XY chain of five spins with a uniform cavity mode

With Pauli matrices X, Y, Z, and no cut-off on the quanta, whose energy is the unit,
H = h + a†a + gV(a + a†), g = 0.3,
h = 0.5(X₁ + X₂ + X₃ + X₄ + X₅) + 0.5(X₁X₂ + Y₁Y₂ + X₂X₃ + Y₂Y₃ + X₃X₄ + Y₃Y₄ + X₄X₅ + Y₄Y₅),
V = Z₁ + Z₂ + Z₃ + Z₄ + Z₅.
Enclose the lowest energy E.

Bounds are rounded outwards (lower ones down, upper ones up). Gaps come from the printed numbers.

h has the lowest level −3.20404. With |A|² = A†A, dropping |a + gV|² leaves h − 0.09V² ≥ −3.306, where
V² = 5 + 2(Z₁Z₂ + Z₁Z₃ + Z₁Z₄ + Z₁Z₅ + Z₂Z₃ + Z₂Z₄ + Z₂Z₅ + Z₃Z₄ + Z₃Z₅ + Z₄Z₅).
The bound ignores the commutators
C = [h, V] = −i(Y₁ + Y₂ + Y₃ + Y₄ + Y₅),
D = [V, C] = −2(X₁ + X₂ + X₃ + X₄ + X₅),
C†C = 5 + 2(Y₁Y₂ + Y₁Y₃ + Y₁Y₄ + Y₁Y₅ + Y₂Y₃ + Y₂Y₄ + Y₂Y₅ + Y₃Y₄ + Y₃Y₅ + Y₄Y₅).

Eigenstates have ⟨[H, Va]⟩ = ⟨(C − V)a − gV²⟩ = 0. Adding cg times this and its adjoint turns the square into |a + g(1 − c)V − gcC|², and leaves h − g²[(1 + c²)V² − c(1 − c)D + c²C†C]. Its lowest level, a lower bound on E for any c, is at least −3.292 at c = 0.1, −3.288 at 0.15, −3.286 at 0.2, −3.287 at 0.25 and −3.290 at 0.3 (near the best of eleven values tried, 20 ms in all). For c = 0.2 the operator is
h − 0.0936V² + 0.0144D − 0.0036C†C = −0.486 + 0.4712(X₁ + X₂ + X₃ + X₄ + X₅) + 0.5(X₁X₂ + X₂X₃ + X₃X₄ + X₄X₅) + 0.4928(Y₁Y₂ + Y₂Y₃ + Y₃Y₄ + Y₄Y₅) − 0.1872(Z₁Z₂ + Z₁Z₃ + Z₁Z₄ + Z₁Z₅ + Z₂Z₃ + Z₂Z₄ + Z₂Z₅ + Z₃Z₄ + Z₃Z₅ + Z₄Z₅) − 0.0072(Y₁Y₃ + Y₁Y₄ + Y₁Y₅ + Y₂Y₄ + Y₂Y₅ + Y₃Y₅).

The adiabatic bound works with the coordinate q = (a + a†)/2 instead. The zero-point energy of an oscillator of frequency κ gives a†a ≥ (1 − κ²)q² − (1 − κ)/2, and what is left can be minimized at each q. The lowest level of h + 0.6qV is concave in q, so it lies above its chords, and its slope is at most 3 in size. At q = 0, ±0.25, …, ±1.75 it is at least −3.205, −3.237, −3.334, −3.539, −3.887, −4.304, −4.895, −5.601. With κ = 0.45 the worst piece is −3.205 − 0.128q + 0.7975q² − 0.275, at q ≈ 0.080, so E ≥ −3.486. A finer and wider grid gives −3.480 at κ = 0.45, and a coherent state at q = 0 gives E ≤ −3.204.

Ritz gives −3.2565 with 1 quantum, −3.2619 with 2 and −3.263327 with 4. From below, E ≥ x if every 32×32 pivot Fₙ = h + n − x − (n + 1)g²VFₙ₊₁⁻¹V is positive, where a completed square shows Fₙ ≥ n/2 for large n. With that and Ritz at 20 quanta, E is in [−3.2633714, −3.2633713] (70 ms). Relative to the shift from h's level (≈ 0.0593) the gaps are 72% (square), 38% (commutator) and 365% (adiabatic).

uncertified means | h | V² | D | C†C
lowest level at c = 0 | −3.19 | 1.27 | 2.03 | 1.51
at c = 0.2 | −3.19 | 1.30 | 2.02 | 1.56
Ritz state, with ⟨a†a⟩ ≈ 0.052 | −3.17 | 1.28 | 1.95 | 1.49

As g varies, with the lower bounds on the left:
g | square | commutator (c) | adiabatic (κ) | E | coherent state
0.075 | −3.210 | −3.209 (0.25) | −3.220 (0.97) | [−3.208, −3.207] | −3.204
0.15 | −3.229 | −3.224 (0.2) | −3.265 (0.88) | [−3.218, −3.217] | −3.204
0.225 | −3.259 | −3.248 (0.2) | −3.351 (0.75) | [−3.236, −3.235] | −3.204
0.3 | −3.306 | −3.286 (0.2) | −3.480 (0.45) | [−3.264, −3.263] | −3.204
0.45 | −5.330 | −5.323 (0.03) | −5.774 (0.05) | [−5.293, −5.292] | −5.286
0.6 | −9.172 | −9.167 (0.02) | −9.640 (0.05) | [−9.146, −9.145] | −9.142